Rydberg blockade on a 47-site patch of the square lattice, at detuning Δ = 0

47 atoms sit on a square grid of spacing 1 (dots are empty):
  .  .  .  .  .  1  .  .
  .  .  .  2  3  4  5  6
  .  .  7  8  9 10 11 12
  . 13 14 15 16 17 18 19
  . 20 21 22 23 24 25 26
 27 28 29 30 31 32 33 34
  . 35 36 37 38 39 40 41
  . 42 43 44 45 46 47  .
A radius of 2.1 blockades 213 pairs. No such pair may be doubly excited. In units of half the Rabi frequency, H = −Σ σˣᵢ − Δk on the allowed configurations, where k counts excited atoms and Δ = 0. Bound the lowest energy E₀.

Bounds, including those on Hψ/ψ, ⟨k⟩ and the cliques' levels, are rounded outwards (lower ones down, upper ones up). Widths come from the printed bounds.

Keeping the blockade only inside the cliques {1,3,4,5,10}, {2,8,9}, {6,12}, {7,13,14,15,21}, {11,17,18,19,25}, {16,22,23,24,31}, {20,27,28,29,35}, {26,41}, {30,36,37,38,44}, {32,33,34,40}, {39,45,46,47}, {42,43} enlarges the space, which can only lower the energy. Each clique is then a superatom whose drive grows as √size, with lowest level −√5 > −2.237, −√4 = −2, −√3 > −1.733 and −√2 > −1.415, so E₀ ≥ −6×2.237 − 2×2 − 1.733 − 3×1.415 = −23.4. Keeping it inside the larger parts {1…23} and {24…47}, with 1302 and 1682 states, certified diagonalization gives E₀ ≥ −8.929 − 9.229 = −18.158.

Off-diagonal elements are ≤ 0, so E₀ ≥ min Hψ/ψ for any ψ > 0 (Barta). The N(k) configurations with k excitations leave at most F(k) atoms free to be excited. Take ψ = 0.48ᵏ. Then Hψ/ψ (last column) is lowest for an excited set that leaves the most free:
k | N | such a set | F | −k/0.48 − 0.48F ≥
0 | 1 | {} | 47 | −22.56
1 | 47 | {1} | 42 | −22.25
2 | 868 | {1,6} | 38 | −22.41
3 | 8172 | {1,2,6} | 33 | −22.09
4 | 42,685 | {1,2,13,27} | 29 | −22.26
5 | 126,848 | {1,2,6,13,27} | 25 | −22.42
6 | 213,284 | {1,2,6,13,27,42} | 21 | −22.58
7 | 197,554 | {1,2,6,13,16,27,42} | 14 | −21.31
8 | 96,262 | {1,2,6,13,16,27,30,42} | 10 | −21.47
9 | 23,010 | {1,2,6,13,16,27,30,42,45} | 6 | −21.63
10 | 2271 | {1,2,6,13,16,25,27,30,41,42} | 2 | −21.8
11 | 44 | {1,2,6,13,16,25,27,30,41,42,45} | 0 | −22.92
So this ψ gives E₀ ≥ −22.92. From above, ψ = 0.4ᵏ weights the rows by N×0.16ᵏ, mostly k = 1 (6.9%), k = 2 (20.3%), k = 3 (30.5%), k = 4 (25.5%), k = 5 (12.1%) and k = 6 (3.3%). The unrounded weights give ⟨k⟩ ≥ 3.249, so E₀ ≤ −(2/0.4)⟨k⟩ ≤ −16.24.

Now let ψ be any function of k. Barta gives E₀ ≥ −22.17 if every ratio r(k) = ψ(k+1)/ψ(k) has F(k)r(k) ≤ 22.17 − k/r(k−1). Rounding each down:
  r(0) = 22.17/47 → 0.4717
  r(1) = (22.17 − 1/0.4717)/42 → 0.4773
  r(2) = (22.17 − 2/0.4773)/38 → 0.4731
  r(3) = (22.17 − 3/0.4731)/33 → 0.4796
  r(4) = (22.17 − 4/0.4796)/29 → 0.4768
  r(5) = (22.17 − 5/0.4768)/25 → 0.4673
  r(6) = (22.17 − 6/0.4673)/21 → 0.4442
  r(7) = (22.17 − 7/0.4442)/14 → 0.4579
  r(8) = (22.17 − 8/0.4579)/10 → 0.4698
  r(9) = (22.17 − 9/0.4698)/6 → 0.5021
  r(10) = (22.17 − 10/0.5021)/2 → 1.1268
and finally 22.17 − 11/1.1268 ≈ 12 ≥ 0. This is a tridiagonal eigenproblem with squared off-diagonals (k+1)F(k) = 47, 84, 114, 132, 145, 150, 147, 112, 90, 60, 22. Rayleigh's upper bound replaces F(k) by its mean (k+1)N(k+1)/N(k), giving 47, 73.9, 84.7, 83.6, 74.3, 60.5, 45.4, 31.2, 19.4, 9.87, 2.34.

Barta's and Rayleigh's bounds, each optimized separately, with parameters counted after symmetry and widths relative to the 16.28 that driving provably gains:
  ψ(k), from the two tridiagonal eigenvalues (11 parameters, 0.4 s): [−22.17, −16.28], 36%
The larger parts do better from below, and narrow that to [−18.158, −16.28], 12%.

Elsewhere ψ(k) gives [−9.52, −8.29] at Δ = −4, [−34.58, −25.55] at Δ = 2 and [−221.13, −220.11] at Δ = 20. For large Δ the ends approach −11Δ − 22/Δ and −11Δ − 2.34/Δ.